A one-dimensional cluster A₄B with contact forces

The real line holds four bosons A of mass 1 and one particle B of mass 1. H = Σpᵢ²/2mᵢ + Σgᵢⱼδ(xᵢ − xⱼ) over ten pairs (ħ = 1), where g(AA) = −2 and g(AB) = −1. Is A₄B stable, and where is the bottom E of its spectrum?

Decimal bounds, including those on the margin of stability, are rounded outwards (lower ones down, upper ones up). Percentages come from the printed bounds.

A pair of reduced mass μ has the cusp exp(−κ|x|), with κ = −μg: κ(AA) = 2 × 1/2 = 1 and κ(AB) = 1 × 1/2 = 1/2. So A₂ is bound at −½ × 1 × 2 = −1 and AB is bound at −½ × 1/2 × 1 = −1/4.

Hall–Post: the internal kinetic energy is the sum of the pairs' relative ones with weights (mᵢ + mⱼ)/5, and each weight divides that pair's energy. That gives E ≥ −6 × 1/(2/5) − 4 × (1/4)/(2/5) = −35/2 = −17.5000.

Barta: E is at least the least Hψ/ψ of any positive ψ. The product ψ of the ten cusps cancels every δ, and decays in each gap at the rate a = Σκ of the pairs spanning it. With vᵢ = −∂ᵢ ln ψ/mᵢ, the three orderings up to reflection have
ordering | a | v | Hψ/ψ = −Σ½mv² | probability
AAAAB | 7/2, 5, 9/2, 2 | −7/2, −3/2, 1/2, 5/2, 2 | −49/8 − 9/8 − 1/8 − 25/8 − 2 = −25/2 | 35/64
AAABA | 7/2, 5, 9/2, 7/2 | −7/2, −3/2, 1/2, 1, 7/2 | −49/8 − 9/8 − 1/8 − 1/2 − 49/8 = −14 | 5/16
AABAA | 7/2, 5, 5, 7/2 | −7/2, −3/2, 0, 3/2, 7/2 | −49/8 − 9/8 − 9/8 − 49/8 = −29/2 | 9/64
The least value, in AABAA, proves E ≥ −29/2 = −14.5000. The probabilities go as 1/Πa, halved for AABAA with no separate mirror image, and averaging gives E ≤ −53/4 = −13.2500.

The v need not be a gradient. Squaring ∂ᵢ + mᵢvᵢ proves E ≥ −max Σ½mv² whenever the separation speeds of two neighbours, before and after their exchange, add up to at least −2g: 4 for AA and 2 for AB. The optimum rounds to this, with v reversed and negated in mirror images.
ordering | v | Σ½mv²
AAAAB | −3.57, −1.57, 0.43, 2.43, 2.3 | 13.2948
AAABA | −3.47, −1.47, 0.53, 1.15, 3.28 | 13.2818
AABAA | −3.38, −1.38, 0, 1.38, 3.38 | 13.3288
In AAAAB, for instance, AA has 2 × 2 = 4 and AB has −0.13 + 2.13 = 2 with AAABA. Hence E ≥ −13.3288.

For an upper bound, let the rate in a gap depend freely on the two groups that it separates: a = 3.5 for A–A₃B, 2.2 for B–A₄, 5 for A₂–A₂B and 4.6 for AB–A₃.
ordering | probability, rounded to sum to 1 | v | Σ½mv² | contacts Σga
AAAAB | 0.5214 | −3.5, −1.5, 0.4, 2.4, 2.2 | 12.63 | −7 − 10 − 9.2 − 2.2 = −28.4
AAABA | 0.3278 | −3.5, −1.5, 0.4, 1.1, 3.5 | 14.06 | −7 − 10 − 4.6 − 3.5 = −25.1
AABAA | 0.1508 | −3.5, −1.5, 0, 1.5, 3.5 | 14.50 | −7 − 5 − 5 − 7 = −24
The unrounded entries give E ≤ −13.2742, and sums of 3, 8 and 24 such functions, with identical particles told apart and then symmetrized, give −13.2809, −13.2828 and −13.2844 (4.8 s).

Against E ≤ −13.2844, relative gaps are 32% for Hall–Post, 9.2% for Barta and 0.086% for the unrounded v, whose bound is −13.2958 (7 ms). Uncertified, the optimum's multipliers (and the trial state) give probability 0.493 (0.507) to AAAAB, 0.346 (0.337) to AAABA and 0.161 (0.156) to AABAA, while ⟨δ⟩ is 1.77 (1.77) for AA and 1.33 (1.33) for AB.

The same bound on the fragments gives thresholds of −10 for B + A₄, at least −5.8985 for A + A₃B, −17/4 for AB + A₃ and at least −2.8832 for A₂ + A₂B. So A₄B is stable, by at least 3.2844 and at most 3.2958, against B + A₄.